Raising a lower bound with many small moment matrices: 7 electrons in 7 orbitals of HS···H···BeH with H1 2.03 Å from S and 1.32 Å from Be

The reacting complex HS···H···BeH, with H1 2.03 Å from S and 1.32 Å from Be, in a straight line. It lies in the xy plane. We keep 7 electrons in 7 localized ROHF/cc-pVDZ orbitals of the doublet, and freeze the other 16. Filled in the mean field: 1 = σ(H1–Be), 2 = s(S), 3 = pz(S). Half filled: 4 = p(S). Empty: 5 = p(Be), 6 = pz(Be), 7 = σ*(H1–Be).

Let a_p and b_p remove an up and a down electron from orbital p, and E_pq = a_p†a_q + b_p†b_q. Then H = Σ h_pq E_pq + ½ Σ (pq|rs) (E_pq E_rs − δ_qr E_ps) is defined by these rounded integrals, with h_pq = h_qp and (pq|rs) = (qp|rs) = (rs|pq). Any others are set to zero. That can drop small repulsion integrals, apart from their mean field, which we add to h. With that and the rounding, this H is only a model of the active space. Energies are in millihartree.
h11 = −2278, h22 = −3009, h33 = −2517, h44 = −2504, h55 = −1260, h66 = −1263, h77 = −1409, h12 = −100, h14 = −208, h15 = 7, h17 = −271, h24 = −90, h25 = −17, h27 = 50, h36 = 48, h47 = 136, h57 = −2
(11|11) = 547, (11|22) = 243, (11|33) = 234, (11|44) = 284, (11|55) = 314, (11|66) = 313, (11|77) = 516, (22|22) = 559, (22|33) = 459, (22|44) = 448, (22|55) = 150, (22|66) = 150, (22|77) = 218, (33|33) = 463, (33|44) = 403, (33|55) = 148, (33|66) = 150, (33|77) = 211, (44|44) = 442, (44|55) = 174, (44|66) = 174, (44|77) = 256, (55|55) = 366, (55|66) = 327, (55|77) = 323, (66|66) = 365, (66|77) = 323, (77|77) = 523
(12|12) = 7, (13|13) = 3, (14|14) = 43, (15|15) = 24, (16|16) = 24, (17|17) = 120, (23|23) = 90, (24|24) = 85, (27|27) = 3, (34|34) = 24, (45|45) = 4, (46|46) = 4, (47|47) = 15, (56|56) = 19, (57|57) = 29, (67|67) = 29
(11|14) = −66, (11|17) = 115, (11|24) = 51, (11|25) = −2, (11|36) = 6, (22|12) = 11, (22|14) = 67, (22|15) = −3, (22|17) = 29, (22|24) = −5, (22|25) = 8, (22|27) = −16, (22|36) = −17, (22|47) = −42, (22|57) = 2, (33|12) = 10, (33|14) = 57, (33|17) = 26, (33|24) = 2, (33|25) = 5, (33|27) = −13, (33|36) = −17, (33|47) = −36, (44|12) = 11, (44|14) = 55, (44|17) = 37, (44|25) = 4, (44|27) = −8, (44|36) = −12, (44|47) = −36, (55|12) = −5, (55|14) = −50, (55|17) = −24, (55|24) = 23, (55|25) = −2, (55|27) = 6, (55|36) = 6, (55|47) = 30, (66|12) = −5, (66|14) = −49, (66|17) = −24, (66|24) = 23, (66|25) = −2, (66|27) = 6, (66|36) = 8, (66|47) = 30, (77|14) = −66, (77|17) = 120, (77|24) = 45, (77|25) = −2, (77|36) = 6, (77|47) = 2
(12|14) = 9, (12|17) = 5, (12|24) = 21, (12|27) = −3, (12|47) = −2, (13|16) = 3, (13|23) = 4, (13|34) = 7, (13|67) = −2, (14|17) = −5, (14|25) = 2, (14|27) = −4, (14|36) = −5, (14|47) = −14, (15|25) = −2, (15|45) = −10, (15|57) = −24, (16|23) = 4, (16|26) = −2, (16|46) = −10, (16|67) = −24, (17|24) = 15, (17|27) = −4, (17|47) = −25, (23|26) = −6, (23|34) = 4, (23|37) = −7, (23|67) = −3, (24|27) = −10, (24|36) = 2, (24|47) = 3, (25|57) = 2, (26|67) = 2, (27|47) = 3, (34|37) = −4, (34|46) = −2, (36|47) = 3, (37|67) = 2, (45|57) = 11, (46|67) = 11

E₀ is the lowest energy of this finite-basis H for 7 electrons with total spin 1/2. ⟨H⟩ is linear in the moments γ_pq = ⟨E_pq⟩ and Γ(pq|rs) = ⟨E_pq E_rs⟩ − δ_qr γ_ps, the spin-free one- and two-electron reduced density matrices (RDMs). As H is real, we can take the state to be real, with γ_pq = γ_qp and Γ(pq|rs) = Γ(rs|pq) = Γ(qp|sr). Minimizing ⟨H⟩ over all values of the moments that meet a chosen set of necessary conditions is a semidefinite program, and gives a lower bound (the variational 2-RDM method, or bootstrap).

Our operators are the excitations E_pq, the triplet excitations M_pq = √6 b_p†a_q, the singlet pairs S_pq = b_q a_p + b_p a_q, the triplet pairs T_pq = √6 a_q a_p, the hole pairs S† and T†, and c_p = √2 a_p and c†. The square roots only clear fractions. Averaging a state over all directions of its spin leaves γ and Γ unchanged, so we always do so, for trial states too. Then γ and Γ determine the averages of our operators' products. Normal ordering gives
⟨S_pq†S_rs⟩ = Γ(pr|qs) + Γ(ps|qr)
For holes, add 2δ_pq w_rs + 2δ_rs w_pq − δ_ps w_rq − δ_rq w_ps to each Γ(pq|rs), where w = δ − γ.

The N-representability conditions that we impose are:
- Sum rules, two for the number of electrons and one for the total spin: Σ γ_pp = 7, Σ_r Γ(pq|rr) = 6γ_pq and Σ Γ(pq|qp) = −12.
- Box bounds: 0 ≤ γ_pp ≤ 2, 0 ≤ Γ(pp|qq) ≤ 4, and any other γ is within ±1 and Γ within ±2.
- ⟨A†A⟩ ≥ 0 for each single operator A above.
- The square O†O has ⟨O†O⟩ ≥ 0 for every real combination O of the operators in a chosen basis, so that their moment matrix ⟨A†B⟩ is positive semidefinite. It has a block for each type of operator, and the constant 1 counts as type E. Complete blocks give the P (S, T), Q (S†, T†) and G (E, M) conditions.

This H is small enough to diagonalize, so we do that first. To make a trial state, we take the main kets of the exact lowest state, and optimize and round their amplitudes. This trial state, which we don't normalize, gives an upper bound. In its kets, pq creates the singlet pair a_p†b_q† + a_q†b_p†, pp creates a_p†b_p†, and a lone p creates a_p†.
ψ = 200|11 22 33 4⟩ − 16|22 33 77 4⟩ + 5|14 22 33 7⟩ − 5|22 33 55 4⟩ − 5|22 33 66 4⟩ − 4|22 33 77 1⟩ + 3|17 33 44 2⟩ − 3|22 33 55 1⟩ − 3|22 33 66 1⟩ − 3|22 36 44 1⟩ + 2|17 22 33 4⟩ + |11 22 33 7⟩ − |11 33 44 7⟩ + |11 36 44 2⟩ − |12 33 77 4⟩
Its energy is U ≈ −10893.550, and its correlation energy, counted from its first ket, is 12.6. The orbitals hold 1.98, 2.00, 2.00, 1.00, 0.00, 0.00 and 0.01 electrons, each rounded separately. By the gap we mean U minus the lower bound, and by a gain or loss a rise or fall of the lower bound. We also solve with complete blocks beforehand, and use that bound and E₀ to judge our progress and decide when to stop.

We start with these operators in the basis:
Complete blocks: E, M
The bound is then −10915.32.

Small matrices are cheaper than large ones, so instead of enlarging that basis we now choose small sets of operators of one type, and require each set's own moment matrix to be positive semidefinite. Sets may overlap. A step can start a new set, extend one, or merge two, and its cost is the number of new entries below the diagonal. At each step we look for moves that would rule out the current minimizer, and shortlist them by cheap estimates that use ψ. We try each candidate by solving again, and keep the one that gains most for its cost. Those that we show or work through are picked afterwards: the best of each sort of move, and a random sample of the others. Choices are made before rounding, and ties or very near ties are broken arbitrarily. Gains, losses and computed bounds follow from the rounded gaps, so a very small gain or loss shows as zero. Moments, matrix entries, weights and other diagnostics are each rounded from unrounded values, so they can disagree in the last digits, or show as zero when small. Numbers are computed in floating point unless they are called proved. Proved bounds are rounded outwards, and the windows between them come from the printed numbers, as do percentages. By the minimizer we mean the optimal moments, taken near their analytic centre if they aren't unique.

Steps 1 to 12, showing only what we keep:
step | gap | choice | cost | gain
1 | 21.77 | start {S22†, S44†} | 1 | 5.56
2 | 16.21 | start {S33†, S44†} | 1 | 4.82
3 | 11.39 | start {S11†, S44†} | 1 | 2.99
4 | 8.40 | merge {S22†, S44†} and {S33†, S44†} | 1 | 0.80
5 | 7.60 | start {T17, T47} | 1 | 0.51
6 | 7.09 | start {S11, S77} | 1 | 0.34
7 | 6.75 | add S55 to {S11, S77} | 2 | 0.60
8 | 6.15 | add S66 to {S11, S55, S77} | 3 | 0.77
9 | 5.38 | start {S33†, S47†} | 1 | 0.26
10 | 5.12 | start {S17, S47} | 1 | 0.25
11 | 4.87 | add S77† to {S11†, S44†} | 2 | 0.50
12 | 4.37 | add S14 to {S11, S55, S66, S77} | 4 | 0.73

The dual solution is a certificate: it writes ⟨H⟩ as the bound plus nonnegative terms, such as weighted squares. A term's slack is its value in ψ, so the slacks add up to the gap and show where the bound, or ψ, falls short. In a tight certificate, an operator's square can therefore have a large weight only if the operator nearly annihilates ψ. A certificate's split into squares isn't unique, so squares that we quote in different places can come from different splits.

Step 13. The gap is 3.64. We try 19 candidates, and show 9.
Terms with most slack, taking at most one from each block: the square of E11 + 0.91 E55 + 0.9 E77 − 1.7 + … with weight 83 has 0.5; the square of M17 − 0.37 M47 + 0.32 M55 + 0.27 M66 + … with weight 81 has 0.37.
The minimizer has Γ(45|45) = −0.046 (0.00 in ψ; coefficient 4 in ⟨H⟩, counting every term with this moment), Γ(44|44) = 0.02 and Γ(55|55) = 0.003. For O = S55 + 0.8 S44,
⟨O†O⟩ = 2Γ(55|55) + 1.28Γ(44|44) + 3.2Γ(45|45) = 0.006 + 0.026 − 0.147 = −0.115, against 0.006 in ψ.
candidate | a violated O | ⟨O†O⟩ | in ψ | cost | gain
merge {S22†, S33†, S44†} and {S33†, S47†} | S22† + 0.9 S33† − 0.1 S47† | −0.012 | 0.0080 | 2 | 0.17
add S44 to {S11, S14, S55, S66, S77} | S55 + 0.8 S44 | −0.12 | 0.006 | 5 | 0.39
add S14† to {S22†, S33†, S44†} | S14† + 0.9 S44† + 0.8 S22† | −0.036 | 0.0043 | 3 | 0.25
add S14† to {S33†, S47†} | S33† + 0.7 S14† | −0.014 | 0.0049 | 2 | 0.07
add S22† to {S11†, S44†, S77†} | S22† + 0.9 S11† + 0.8 S44† + 0.1 S77† | −0.018 | 0.0094 | 3 | 0.09
start {S44, S55} | S55 + 0.8 S44 | −0.12 | 0.006 | 1 | 0.09
start {S44, S66} | S66 + 0.7 S44 | −0.068 | 0.0053 | 1 | 0.05
start {S14†, S33†} | S33† + 0.7 S14† | −0.014 | 0.0049 | 1 | 0.03
start {T14, T17, T27} | T17 − 0.1 T27 − 0.03 T14 | −0.0029 | 0.0050 | 3 | 0.10
We start {S44, S55}.

Step 14. The gap is 3.55. We try 19 candidates, and show 6.
The minimizer has Γ(33|33) = 1.983 (1.999 in ψ) and Γ(24|27) = 0.035 (0.005 in ψ; coefficient −20 in ⟨H⟩). For A = S22†, B = S33† and C = S47†,
⟨A†A⟩ = 4 − 4γ22 + 2Γ(22|22) = 0.004
⟨A†B⟩ = 2Γ(23|23) = −0.0029, ⟨B†B⟩ = 4 − 4γ33 + 2Γ(33|33) = 0.002
⟨A†C⟩ = 2Γ(24|27) = 0.071, ⟨B†C⟩ = 2Γ(34|37) = 0.047, ⟨C†C⟩ = 2 − γ44 − γ77 + Γ(44|77) + Γ(47|74) = 0.98
So O = A + 0.9B − 0.1C has ⟨O†O⟩ = −0.012, against 0.0080 in ψ.
candidate | a violated O | ⟨O†O⟩ | in ψ | cost | gain
merge {S11, S14, S55, S66, S77} and {S44, S55} | S66 + 0.7 S44 | −0.073 | 0.0053 | 4 | 0.30
merge {S22†, S33†, S44†} and {S33†, S47†} | S22† + 0.9 S33† − 0.1 S47† | −0.012 | 0.0080 | 2 | 0.17
add S14† to {S22†, S33†, S44†} | S14† + 0.8 S44† | −0.021 | 0.0042 | 3 | 0.29
start {S44, S77} | S77 + 0.9 S44 | −0.064 | 0.030 | 1 | 0.03
start {S14†, S22†, S44†} | S14† + 0.9 S44† + 0.7 S22† | −0.042 | 0.0042 | 3 | 0.20
start {T14, T17} | T17 − 0.03 T14 | −0.0019 | 0.0051 | 1 | 0.04
We add S14† to {S22†, S33†, S44†}.

Step 15. The gap is 3.26. We try 18 candidates, and show 7.
Slack in each block or other part of the certificate, leaving out any that rounds to zero: single operators 0.01, E 1.42, M 1.20, S 0.28, S† 0.21, T 0.14.
candidate | a violated O | ⟨O†O⟩ | in ψ | cost | gain
merge {S11, S14, S55, S66, S77} and {S44, S55} | S66 + 0.9 S44 | −0.12 | 0.006 | 4 | 0.31
merge {S33†, S47†} and {S14†, S22†, S33†, S44†} | S22† + 0.9 S33† + 0.2 S14† − 0.2 S44† − 0.1 S47† | −0.014 | 0.0070 | 3 | 0.22
add S44 to {S11, S14, S55, S66, S77} | S66 + 0.9 S44 | −0.12 | 0.006 | 5 | 0.31
add S22† to {S33†, S47†} | S22† + 0.9 S33† − 0.1 S47† | −0.013 | 0.0080 | 2 | 0.13
add S55† to {S11†, S44†, S77†} | S11† + 0.7 S44† + 0.1 S77† + 0.03 S55† | −0.0037 | 0.0060 | 3 | 0.05
start {S44, S66} | S66 + 0.9 S44 | −0.12 | 0.006 | 1 | 0.10
start {T14, T17, T27} | T17 − 0.1 T27 − 0.03 T14 | −0.0028 | 0.0050 | 3 | 0.10
We start {S44, S66}.

Step 16. The gap is 3.16. We try 19 candidates, and show 6.
candidate | a violated O | ⟨O†O⟩ | in ψ | cost | gain
merge {S33†, S47†} and {S14†, S22†, S33†, S44†} | S22† + 0.9 S33† + 0.2 S14† − 0.2 S44† − 0.1 S47† | −0.015 | 0.0070 | 3 | 0.22
add S77 to {S44, S66} | S44 + S77 | −0.095 | 0.031 | 2 | 0.05
add S22† to {S33†, S47†} | S22† + 0.9 S33† − 0.1 S47† | −0.013 | 0.0080 | 2 | 0.13
add S55† to {S11†, S44†, S77†} | S11† + 0.8 S44† + 0.1 S77† + 0.03 S55† | −0.0039 | 0.0065 | 3 | 0.04
start {S44, S77} | S44 + S77 | −0.095 | 0.031 | 1 | 0.05
start {T14, T17} | T17 − 0.03 T14 | −0.0016 | 0.0051 | 1 | 0.03
We merge {S33†, S47†} and {S14†, S22†, S33†, S44†}.

Step 17. The gap is 2.937. We try 19 candidates, and show 6.
The minimizer has Γ(47|47) = −0.045 (0.00 in ψ; coefficient 15 in ⟨H⟩), Γ(44|44) = 0.013 and Γ(77|77) = 0.015. For O = S44 + S77,
⟨O†O⟩ = 2Γ(44|44) + 2Γ(77|77) + 4Γ(47|47) = 0.026 + 0.030 − 0.180 = −0.124, against 0.031 in ψ.
candidate | a violated O | ⟨O†O⟩ | in ψ | cost | gain
merge {S11, S14, S55, S66, S77} and {S44, S55} | S44 + S77 | −0.12 | 0.031 | 4 | 0.245
merge {S11, S14, S55, S66, S77} and {S44, S66} | S44 + S77 | −0.12 | 0.031 | 4 | 0.245
add T14 to {T17, T47} | T17 − 0.03 T14 | −0.0027 | 0.0051 | 2 | 0.125
start {S44, S77} | S44 + S77 | −0.12 | 0.031 | 1 | 0.085
start {S14†, S24†} | S24† + 0.3 S14† | −0.0013 | 0.00069 | 1 | 0.040
start {T14, T17} | T17 − 0.03 T14 | −0.0027 | 0.0051 | 1 | 0.084
We start {S44, S77}.

Step 18. The gap is 2.852. We try 19 candidates, and show 7.
The minimizer has Γ(47|47) = −0.015 (0.000 in ψ; coefficient 15 in ⟨H⟩), Γ(11|11) = 1.98, Γ(14|14) = 0.00, Γ(17|17) = −0.171, Γ(44|44) = 0.015 and Γ(77|77) = 0.015. For O = S77 + 0.6 S44 + 0.1 S11,
⟨O†O⟩ = 2Γ(77|77) + 0.72Γ(44|44) + 0.02Γ(11|11) + 2.4Γ(47|47) + 0.4Γ(17|17) + 0.24Γ(14|14) = 0.030 + 0.011 + 0.040 − 0.036 − 0.068 + 0.000 = −0.023, against 0.0048 in ψ.
candidate | a violated O | ⟨O†O⟩ | in ψ | cost | gain
merge {S11, S14, S55, S66, S77} and {S44, S55} | S77 + 0.6 S44 + 0.1 S11 | −0.023 | 0.0048 | 4 | 0.160
merge {S11, S14, S55, S66, S77} and {S44, S77} | S77 + 0.6 S44 + 0.1 S11 | −0.023 | 0.0048 | 4 | 0.160
add S44 to {S11, S14, S55, S66, S77} | S77 + 0.6 S44 + 0.1 S11 | −0.023 | 0.0048 | 5 | 0.160
add S11 to {S44, S77} | S77 + 0.6 S44 + 0.1 S11 | −0.023 | 0.0048 | 2 | 0.071
add T14 to {T17, T47} | T17 − 0.03 T14 | −0.0027 | 0.0051 | 2 | 0.122
start {T14, T17} | T17 − 0.03 T14 | −0.0027 | 0.0051 | 1 | 0.084
start {T14, T17, T27} | T17 − 0.1 T27 − 0.03 T14 | −0.0033 | 0.0050 | 3 | 0.122
We start {T14, T17}.

Step 19. The gap is 2.768. We try 20 candidates, and show 7.
candidate | a violated O | ⟨O†O⟩ | in ψ | cost | gain
merge {S11, S14, S55, S66, S77} and {S44, S77} | S77 + 0.6 S44 + 0.1 S11 | −0.024 | 0.0048 | 4 | 0.145
merge {T17, T47} and {T14, T17} | T17 − 0.2 T47 − 0.02 T14 | −0.00062 | 0.0032 | 1 | 0.038
add S44 to {S11, S14, S55, S66, S77} | S77 + 0.6 S44 + 0.1 S11 | −0.024 | 0.0048 | 5 | 0.145
add S11 to {S44, S77} | S77 + 0.6 S44 + 0.1 S11 | −0.024 | 0.0048 | 2 | 0.063
add S66† to {S11†, S44†, S77†} | S11† + 0.8 S44† + 0.1 S77† + 0.03 S66† | −0.0040 | 0.0065 | 3 | 0.048
start {S16, S46, S67} | S46 + 0.9 S67 − 0.6 S16 | −0.0074 | 0.00085 | 3 | 0.040
start {S13†, S34†} | S34† + 0.8 S13† | −0.0094 | 0.00014 | 1 | 0.059
We start {S13†, S34†}.

Step 20. The gap is 2.709. We try 18 candidates, and show 6.
Terms with most slack: the square of E11 + 0.97 E77 + 0.75 E55 − 2.22 + … with weight 209 has 0.43; the square of T17 + … with weight 76 has 0.29.
candidate | a violated O | ⟨O†O⟩ | in ψ | cost | gain
merge {S11, S14, S55, S66, S77} and {S44, S55} | S77 + 0.7 S44 + 0.1 S11 | −0.025 | 0.0053 | 4 | 0.133
merge {S11, S14, S55, S66, S77} and {S44, S66} | S77 + 0.7 S44 + 0.1 S11 | −0.025 | 0.0053 | 4 | 0.133
merge {T17, T47} and {T14, T17} | T17 − 0.1 T47 − 0.02 T14 | −0.00047 | 0.0033 | 1 | 0.029
add S44 to {S17, S47} | S17 + 0.4 S44 | −0.0038 | 0.0020 | 2 | 0.062
add S55† to {S11†, S44†, S77†} | S11† + 0.7 S44† + 0.1 S77† + 0.03 S55† | −0.0032 | 0.0060 | 3 | 0.046
start {S14†, S24†} | S24† + 0.3 S14† | −0.0013 | 0.00069 | 1 | 0.043
We start {S14†, S24†}.

Step 21. The gap is 2.666. We try 18 candidates, and show 5.
The minimizer has Γ(47|47) = −0.014 (0.000 in ψ; coefficient 15 in ⟨H⟩), Γ(11|11) = 1.98, Γ(14|14) = −0.01, Γ(17|17) = −0.168, Γ(44|44) = 0.013 and Γ(77|77) = 0.015. For O = S77 + 0.7 S44 + 0.1 S11,
⟨O†O⟩ = 2Γ(77|77) + 0.98Γ(44|44) + 0.02Γ(11|11) + 2.8Γ(47|47) + 0.4Γ(17|17) + 0.28Γ(14|14) = 0.030 + 0.013 + 0.040 − 0.039 − 0.067 − 0.003 = −0.026, against 0.0053 in ψ.
candidate | a violated O | ⟨O†O⟩ | in ψ | cost | gain
merge {S11, S14, S55, S66, S77} and {S44, S55} | S77 + 0.7 S44 + 0.1 S11 | −0.026 | 0.0053 | 4 | 0.129
merge {S11, S14, S55, S66, S77} and {S44, S77} | S77 + 0.7 S44 + 0.1 S11 | −0.026 | 0.0053 | 4 | 0.129
add S11 to {S44, S77} | S77 + 0.7 S44 + 0.1 S11 | −0.026 | 0.0053 | 2 | 0.059
add S27† to {S11†, S44†, S77†} | S27† − 0.8 S11† − 0.8 S44† − 0.08 S77† | −0.0033 | 0.0077 | 3 | 0.039
start {S45, S57} | S45 + 0.9 S57 | −0.0043 | 0.00062 | 1 | 0.024
We merge {S11, S14, S55, S66, S77} and {S44, S55}.

Step 22. The gap is 2.537. We try 19 candidates, and show 7.
candidate | a violated O | ⟨O†O⟩ | in ψ | cost | gain
merge {T17, T47} and {T14, T17} | T17 − 0.1 T47 − 0.02 T14 | −0.00041 | 0.0033 | 1 | 0.025
add S27 to {S17, S47} | S17 − 0.2 S47 − 0.1 S27 | −0.00021 | 0.0011 | 2 | 0.030
add S44 to {S17, S47} | S17 + 0.5 S44 | −0.0052 | 0.0024 | 2 | 0.047
add T27 to {T14, T17} | T17 − 0.1 T27 − 0.02 T14 | −0.00047 | 0.0038 | 2 | 0.028
add T47 to {T14, T17} | T17 − 0.1 T47 − 0.02 T14 | −0.00041 | 0.0033 | 2 | 0.025
start {S45, S57} | S45 + 0.9 S57 | −0.0043 | 0.00062 | 1 | 0.028
start {S46, S67} | S46 + S67 | −0.0055 | 0.0011 | 1 | 0.022
We start {S45, S57}.

Steps 23 to 25, showing only what we keep:
step | gap | choice | cost | gain
23 | 2.509 | start {S46, S67} | 1 | 0.055
24 | 2.454 | merge {T17, T47} and {T14, T17} | 1 | 0.016
25 | 2.438 | add S15 to {S45, S57} | 2 | 0.029

We stop here to keep the program small. We end with 11 sets and 40 entries, for which the bound is −10895.959 and the gap is 2.409:
set | loss if removed
S17, S47 | 0.126
S44, S66 | 0.000
S44, S77 | 0.000
S11, S14, S44, S55, S66, S77 | 2.55
S46, S67 | 0.054
S15, S45, S57 | 0.082
S11†, S44†, S77† | 3.38
S14†, S22†, S33†, S44†, S47† | 12.60
S13†, S34† | 0.049
S14†, S24† | 0.039
T14, T17, T47 | 0.112
Merging all the sets of each type would take 126 entries and leave a gap of 2.261.

Completing every block, which gives all of P, Q and G, would leave a gap of 1.802. Adding the T1 and T2 conditions as well, ⟨O†O + OO†⟩ ≥ 0 for every cubic O, would leave 0.360.

The sum-of-squares certificate for the conditions that we chose, rounded to rational numbers and verified in exact arithmetic, proves E₀ ≥ −10895.960. These are some of its main squares:
weight | operator | slack
271 | E11 + 0.95 E77 + 0.7 E55 − 2.52 + … | 0.38
230 | E17 − 0.34 E21 + 0.18 E24 − 0.16 + … | 0.10
128 | M17 − 0.25 M11 − 0.24 M77 − 0.21 M21 + … | 0.23
60 | S55 + 0.38 S77 + 0.08 S66 + 0.06 S11 + … | 0.02
57 | S66 + 0.36 S77 + 0.06 S11 − 0.06 S14 + … | 0.03
34 | M16 + 0.36 M76 + 0.27 M46 + 0.19 M67 + … | 0.07
The sum E11 + E77 counts the electrons in σ(H1–Be) and σ*(H1–Be) together, and that number fluctuates much less than its parts: its variance is 0.0063 in ψ, against 0.033 for E11 alone.
Since E17 takes an electron from the nearly empty σ*(H1–Be), it nearly annihilates ψ, and its square averages to only 0.014 there.
Since M17 takes an electron from the nearly empty σ*(H1–Be), it nearly annihilates ψ, and its square averages to only 0.041 there.

With the trial state, we have proved −10895.960 ≤ E₀ ≤ −10893.550, a window of 2.410, or 19% of ψ's correlation energy. Our earlier diagonalization gave E₀ ≈ −10893.813, so the lower bound is off by 2.147 and the upper by 0.263.